Weighted Anderson clusters for the spin-(½, 1) Heisenberg dimerized J₁–J₂ chain

Each cell n ∈ ℤ has spins aₙ and bₙ of lengths ½ and 1 (ħ = 1), and

H = Σₙ [aₙ·bₙ + 0.5 bₙ·aₙ₊₁ + 2 (aₙ·aₙ₊₁ + bₙ·bₙ₊₁)].

Bound the ground-state energy per cell, e, by sharing each coupling among its copies in a finite cluster, equally and then optimally.

Gaps come from the printed, rounded bounds.

If the translates of K add up to H, then e is at least K's lowest level. All bounds are verified and rounded outwards. On the consecutive sites a₁, b₁, a₂, b₂ (written a₁…b₂), equal shares give

K = (1/2) (a₁·b₁ + a₂·b₂ + b₁·a₂) + 2 (a₁·a₂ + b₁·b₂).

For total spin 0, with a₁ + b₁ of length ½ or 3/2, the matrix is [[−11/3, −7√2/6], [−7√2/6, −49/12]]. The sectors of K begin at −(31 + √177)/8 ≈ −5.53802 for total spin 0 (2 multiplets), −3.712 for 1 (4), −1.154 for 2 (3) and 3.25 for 3 (1). So e ≥ −5.539.

On b₁…a₄, equal shares give

K = (1/2) (a₂·b₂ + a₃·b₃) + (1/6) (b₁·a₂ + b₂·a₃ + b₃·a₄) + a₂·a₃ + a₃·a₄ + b₁·b₂ + b₂·b₃.

The sectors of K begin at −4.005 for total spin ½ (13 multiplets), −4.14401 for 3/2 (17), −2.445 for 5/2 (12), −0.082 for 7/2 (5) and 3.25 for 9/2 (1). So e ≥ −4.145.

The lowest multiplet has ⟨a₂·b₂⟩ = −0.422 and ⟨a₃·b₃⟩ = −0.403; ⟨b₁·a₂⟩ = 0.39, ⟨b₂·a₃⟩ = 0.26 and ⟨b₃·a₄⟩ = 0.36; ⟨a₂·a₃⟩ = −0.44 and ⟨a₃·a₄⟩ = −0.51; ⟨b₁·b₂⟩ = −1.495 and ⟨b₂·b₃⟩ = −1.458. To first order, moving part of a positive coupling to a copy with a higher mean raises the level, though the joint optimum need not follow this for every copy. Optimizing and rounding gives

K = 0.58 a₂·b₂ + 0.42 a₃·b₃ + 0.44 b₁·a₂ − 0.14 b₂·a₃ + 0.2 b₃·a₄ + 0.98 a₂·a₃ + 1.02 a₃·a₄ + 1.01 b₁·b₂ + 0.99 b₂·b₃.

The sectors of K begin at −4.116 for total spin ½, −4.113 for 3/2, −2.396 for 5/2, −0.048 for 7/2 and 3.25 for 9/2. So e ≥ −4.116. This cluster's −4.114 in the table below uses the shares before rounding.

Matrix-product states of bond dimension χ give e ≤ −3.433 (χ = 2), −3.736 (χ = 4), −3.790 (χ = 8), −3.825 (χ = 16), −3.832 (χ = 32) and −3.833 (χ = 48). For 9 of the 15 clusters tried, picked by their results, the table has the lower bound with equal shares, that level's total spin, and the bound with optimized shares. A gap is the distance to −3.833 as a fraction of |e| ≈ 3.833.

cluster | spins | states | equal shares | total spin | gap | optimized | gap | time
a₁…b₂ | 4 | 36 | −5.539 | 0 | 45% | −5.539 | 45% | 0.01 s
b₁…b₃ | 5 | 108 | −4.568 | 1 | 19% | −4.544 | 19% | 0.02 s
b₁…a₄ | 6 | 216 | −4.145 | 3/2 | 8.1% | −4.114 | 7.3% | 0.07 s
b₁…b₄ | 7 | 648 | −4.230 | ½ | 10% | −4.093 | 6.8% | 0.1 s
a₁…b₄ | 8 | 1296 | −4.282 | 0 | 12% | −4.091 | 6.7% | 0.4 s
a₁…a₅ | 9 | 2592 | −4.188 | ½ | 9.3% | −4.035 | 5.3% | 0.5 s
b₁…b₅ | 9 | 3888 | −4.105 | 1 | 7.1% | −3.976 | 3.7% | 0.7 s
b₁…a₆ | 10 | 7776 | −4.024 | 3/2 | 5.0% | −3.939 | 2.8% | 1 s
a₁…a₆ | 11 | 15552 | −4.054 | 1 | 5.8% | −3.935 | 2.7% | 3 s

So −3.935 ≤ e ≤ −3.833. The lower bound comes from the row a₁…a₆, by a separate certificate that is not printed. The cluster a₁…a₅, which cuts b₀·a₁, a₀·a₁, b₀·b₁ on the left and a₅·b₅, a₅·a₆, b₄·b₅ on the right, leaves an optimized gap of 0.202, which is 1.4 times the 0.143 of b₁…b₅, which cuts a₁·b₁, a₁·a₂, b₀·b₁ on the left and b₅·a₆, a₅·a₆, b₅·b₆ on the right. On a₁…a₅ optimizing gains 0.153. With the rest kept equal, reweighting aₙ·bₙ alone recovers 17% of the unrounded gain; bₙ·aₙ₊₁ alone, 10%; aₙ·aₙ₊₁ and bₙ·bₙ₊₁ alone, 53% (separate gains need not add up).

On a₁…a₆, the rounded shares below, listed from left to right, prove e ≥ −3.937. This cluster's −3.935 in the table above uses the shares before rounding. At the optimum, some state of the lowest level gives all copies of a term one mean. The means are uncertified.

term | copies' means at equal shares | new shares | common mean at the optimum | trial state
aₙ·bₙ | −0.61, −0.38, −0.42, −0.37, −0.31 | 0, 0.27, 0.36, 0.3, 0.07 | −0.419 | −0.435
bₙ·aₙ₊₁ | 0.38, 0.29, 0.33, 0.20, 0.26 | 0.18, 0.13, 0.14, −0.04, 0.09 | 0.311 | 0.323
aₙ·aₙ₊₁ | −0.51, −0.37, −0.48, −0.31, −0.60 | 0.12, 0.45, 0.66, 0.53, 0.24 | −0.433 | −0.417
bₙ·bₙ₊₁ | −1.56, −1.31, −1.30, −1.58 | 0.33, 0.68, 0.67, 0.32 | −1.403 | −1.363

Periodic rings have the uncertified energies per cell −4.0908 for 4 cells (below [−3.935, −3.833]), −3.5042 for 5 (above) and −3.9254 for 6 (inside).

With coupling J on aₙ·aₙ₊₁ and bₙ·bₙ₊₁, the cluster b₁…a₄ has these rounded best shares. The upper bounds use χ ≤ 16.

J | equal-share bound | shares of aₙ·bₙ | bₙ·aₙ₊₁ | aₙ·aₙ₊₁ | bₙ·bₙ₊₁ | e ≥ | e ≤
0.5 | −1.517 | 0.5, 0.5 | 0.25, 0.25, 0 | 0.25, 0.25 | 0.25, 0.25 | −1.433 | −1.373
1 | −2.247 | 0.55, 0.45 | 0.4, −0.05, 0.15 | 0.45, 0.55 | 0.5, 0.5 | −2.235 | −2.105
3 | −6.111 | 0.6, 0.4 | 0.45, −0.15, 0.2 | 1.5, 1.5 | 1.5, 1.5 | −6.076 | −5.620
4 | −8.095 | 0.6, 0.4 | 0.45, −0.15, 0.2 | 2, 2 | 2, 2 | −8.055 | −7.434